A waveguide of width 2 with four bulges

x | 0 | 6 | 9 | 10 | 12 | 14 | 17 | 19 | 21 | 27
ceiling | 2 | 5 | 2 | 0 | 3 | −2 | 0 | −3 | −2 | −5
floor | 0 | 1 | 0 | −2 | −1 | −3 | −4 | −5 | −5 | −7

Two hard walls run straight between these heights, and level beyond them. Bound the eigenvalues λₙ of −∇² below the continuum.

Bounds are rounded outwards (lower ones down, upper ones up), and all levels with the potential V are rounded down. Gaps and percentages come from the printed numbers, and those over 300% keep two significant digits.

The continuum's edge is π²/4 = 2.467401. A cross-section of width w costs at least V = π²/w², so the lowest level of −f″ + Vf is a lower bound. Trial states f(x) times the local transverse ground state instead see W = V + (π²(a² + ab + b²)/3 + (a − b)²/4)/w², where a and b are the floor's and ceiling's slopes. So every level of −f″ + Wf is an upper bound (Born–Huang).

x | w | a, b | Ww²
0 to 6 | 2 to 4 | 1/6, 1/2 | 121π²/108 + 1/36 = 11.09
6 to 9 | 4 to 2 | −1/3, −1 | 40π²/27 + 1/9 = 14.73
9 to 10 | 2 | −2, −2 | 5π² = 49.35
10 to 12 | 2 to 4 | 1/2, 3/2 | 25π²/12 + 1/4 = 20.81
12 to 14 | 4 to 1 | −1, −5/2 | 17π²/4 + 9/16 = 42.51
14 to 17 | 1 to 4 | −1/3, 2/3 | 10π²/9 + 1/4 = 11.22
17 to 19 | 4 to 2 | −1/2, −3/2 | 25π²/12 + 1/4 = 20.81
19 to 21 | 2 to 3 | 0, 1/2 | 13π²/12 + 1/16 = 10.75
21 to 27 | 3 to 2 | −1/3, −1/2 | 127π²/108 + 1/144 = 11.61

At the energy edge − κ², the solution that decays on the left starts with f′/f = κ. By Sturm, a level lies lower exactly if f has a node or ends with f′/f < −κ. In unit steps, integrate with each step's least V at κ = 1.3, and with its largest W at κ = 1. The integration carries unrounded values.

to x | w there | least V | f′/f | largest W | f′/f
1 | 7/3 | 1.813 | 1.050 | 2.771 | 1.127
2 | 8/3 | 1.388 | 0.831 | 2.036 | 0.823
3 | 3 | 1.097 | 0.639 | 1.559 | 0.507
4 | 10/3 | 0.888 | 0.462 | 1.232 | 0.162
5 | 11/3 | 0.734 | 0.284 | 0.998 | −0.334
6 | 4 | 0.617 | 0.088 | 0.825 | −2.042
7 | 10/3 | 0.617 | −0.075 | 1.326 | node
8 | 8/3 | 0.888 | 0.035 | 2.072 | –
9 | 2 | 1.388 | 0.530 | 3.683 | –
10 | 2 | 2.467 | 1.221 | 12.337 | –
11 | 3 | 1.097 | 0.717 | 5.203 | –
12 | 4 | 0.617 | 0.311 | 2.312 | –
13 | 5/2 | 0.617 | 0.107 | 6.801 | –
14 | 1 | 1.579 | 0.687 | 42.508 | –
15 | 2 | 2.467 | 1.242 | 11.216 | –
16 | 3 | 1.097 | 0.721 | 2.804 | –
17 | 4 | 0.617 | 0.313 | 1.246 | –
18 | 3 | 0.617 | 0.107 | 2.312 | –
19 | 2 | 1.097 | 0.361 | 5.203 | –
20 | 5/2 | 1.579 | 0.777 | 2.689 | –
21 | 3 | 1.097 | 0.626 | 1.721 | –
22 | 17/6 | 1.097 | 0.584 | 1.447 | –
23 | 8/3 | 1.229 | 0.648 | 1.633 | –
24 | 5/2 | 1.388 | 0.751 | 1.858 | –
25 | 7/3 | 1.579 | 0.870 | 2.133 | –
26 | 13/6 | 1.813 | 0.997 | 2.474 | –
27 | 2 | 2.102 | 1.135 | 2.903 | –

The first ends above −1.3 with no node, so no level is below 0.7774. The second has a node, so λ₁ ≤ 1.468. These and finer steps give these levels, where with V only the first is a bound:

step | levels with V | with W
1 | 0.8775, 1.030, 1.133, 1.385, 1.394, 1.822, 1.888, 2.104, 2.273, 2.4555 | 1.288, 1.878, 2.014
1/4 | 0.9432, 1.221, 1.354, 1.478, 1.496, 1.999, 2.035, 2.3757 | 1.178, 1.745, 1.842, 1.926, 2.3722, 2.4491
1/32 | 0.9656, 1.287, 1.436, 1.505, 1.534, 2.043, 2.081, 2.4407 | 1.151, 1.708, 1.799, 1.820, 2.331, 2.4069

Cutting off a lead 1.5 widths down with a Robin wall of coefficient κ leaves a tail that costs at least its threshold minus κ². So λₙ is at least the smaller of that and the cut region's n-th level, which finite elements bound by Lehmann–Goerisch. The same functions, with tails that decay at the rate κ, give upper bounds. Binding is the edge minus the upper bound.

n | κ | lower | upper | binding/edge | gap/binding
1 | 1.172 | 1.09220 | 1.09221 | 55.7% | 0.00073%
2 | 0.9133 | 1.63308 | 1.63309 | 33.8% | 0.0012%
3 | 0.8832 | 1.68706 | 1.68707 | 31.6% | 0.0013%
4 | 0.8638 | 1.72099 | 1.72100 | 30.3% | 0.0013%
5 | 0.4756 | 2.24107 | 2.24109 | 9.17% | 0.0088%
6 | 0.4042 | 2.30396 | 2.30398 | 6.62% | 0.012%
7 | 0.3447 | 2.34845 | 2.34853 | 4.82% | 0.067%

Neumann cuts at x = 0 and 27 leave level 8 at or above 2.662, so exactly seven levels lie below the edge. Of the binding energies of the first seven, in steps of 1/32, V gives 109%, 141%, 132%, 129%, 410%, 260% and 330%, and W gives 96%, 91%, 86%, 87%, 60%, 37% and nothing. The stepped V also has one spurious level.